A one-dimensional mixture of two Bose gases with contact repulsion

Spinless particles fill an infinite line, with ħ = 1, total density 1 and pair potentials λc δ(x − x′). We bound the ground-state energy per particle, E, at λ = 0.02, 0.1, 1 and 2.

Species | Density | Mass | c with A | c with B
A (boson) | 0.8 | 1 | 4 | 2
B (boson) | 0.2 | 1 | 2 | 8

Bounds on E and e(γ) are rounded outwards (lower ones down, upper ones up). Gaps come from the printed numbers.

A Lieb–Liniger gas of density n, inverse mass μ and coupling g has the energy density μn³e(γ)/2, with γ = g/(μn). Here e rises from γ at weak coupling to π²/3, and is enclosed from its integral equation, at the unrounded γ. The lowest state of any symmetry is bosonic, so this is a lower bound for any set of species that share μ and g. Split H into such pieces, where the μ's of those that hold a species add to at most its 1/mass, and the g's of those that hold a pair to at most its λc. The pieces' energies add to a lower bound.

λ | Piece | n | μ | g | γ | e(γ) ≥ | Energy
0.02 | AB | 1 | 0.5 | 0.04 | 0.0800 | 0.07081 | 0.017703
0.02 | A | 0.8 | 0.5 | 0.04 | 0.100 | 0.08722 | 0.011164
0.02 | B | 0.2 | 0.5 | 0.12 | 1.20 | 0.7333 | 0.001467
So E ≥ 0.03033.
0.1 | AB | 1 | 0.51 | 0.2 | 0.392 | 0.2978 | 0.07594
0.1 | A | 0.8 | 0.49 | 0.2 | 0.510 | 0.3722 | 0.04669
0.1 | B | 0.2 | 0.49 | 0.6 | 6.12 | 1.934 | 0.00379
So E ≥ 0.1264.
1 | AB | 1 | 0.61 | 2 | 3.28 | 1.422 | 0.4337
1 | A | 0.8 | 0.39 | 2 | 6.41 | 1.972 | 0.1969
1 | B | 0.2 | 0.39 | 6 | 76.9 | 3.125 | 0.0049
So E ≥ 0.635.
2 | AB | 1 | 0.68 | 4 | 5.88 | 1.902 | 0.6467
2 | A | 0.8 | 0.32 | 4 | 15.6 | 2.595 | 0.2126
2 | B | 0.2 | 0.32 | 12 | 188 | 3.220 | 0.0041
So E ≥ 0.863.

From above, a group of species shares one Lieb–Liniger wavefunction, with μ averaged over its particles and g over its pairs. Groups that overlap are independent, and add the mean field λc n n′ for each two of their species.

λ | Group | n | μ | g | γ | e(γ) ≤ | Energy
0.02 | A | 0.8 | 1 | 0.08 | 0.100 | 0.087231 | 0.022331
0.02 | B | 0.2 | 1 | 0.16 | 0.800 | 0.53715 | 0.002149
Mean field adds 0.006400, so E ≤ 0.03088.
0.1 | A | 0.8 | 1 | 0.4 | 0.500 | 0.3660 | 0.09370
0.1 | B | 0.2 | 1 | 0.8 | 4.00 | 1.585 | 0.00634
Mean field adds 0.03200, so E ≤ 0.1321.
1 | AB | 1 | 1 | 3.52 | 3.52 | 1.481 | 0.7405
So E ≤ 0.741.
2 | AB | 1 | 1 | 7.04 | 7.04 | 2.048 | 1.0240
So E ≤ 1.024.

Method | λ = 0.02 | λ = 0.1 | λ = 1 | λ = 2
E ≥, pieces of one species (0.07 s per λ) | 0.02447 | 0.1000 | 0.464 | 0.604
E ≥, pieces of up to two species (0.03 s) | 0.03033 | 0.1264 | 0.635 | 0.863
E ≤, all independent | 0.03088 | 0.1321 | 0.785 | 1.245
E ≤, one group | 0.03140 | 0.1357 | 0.741 | 1.024
E ≤, all apart | 0.04086 | 0.1714 | 0.841 | 1.115
E ≤, best grouping | 0.03088 | 0.1321 | 0.741 | 1.024
best gap/upper bound | 1.8% | 4.3% | 14% | 16%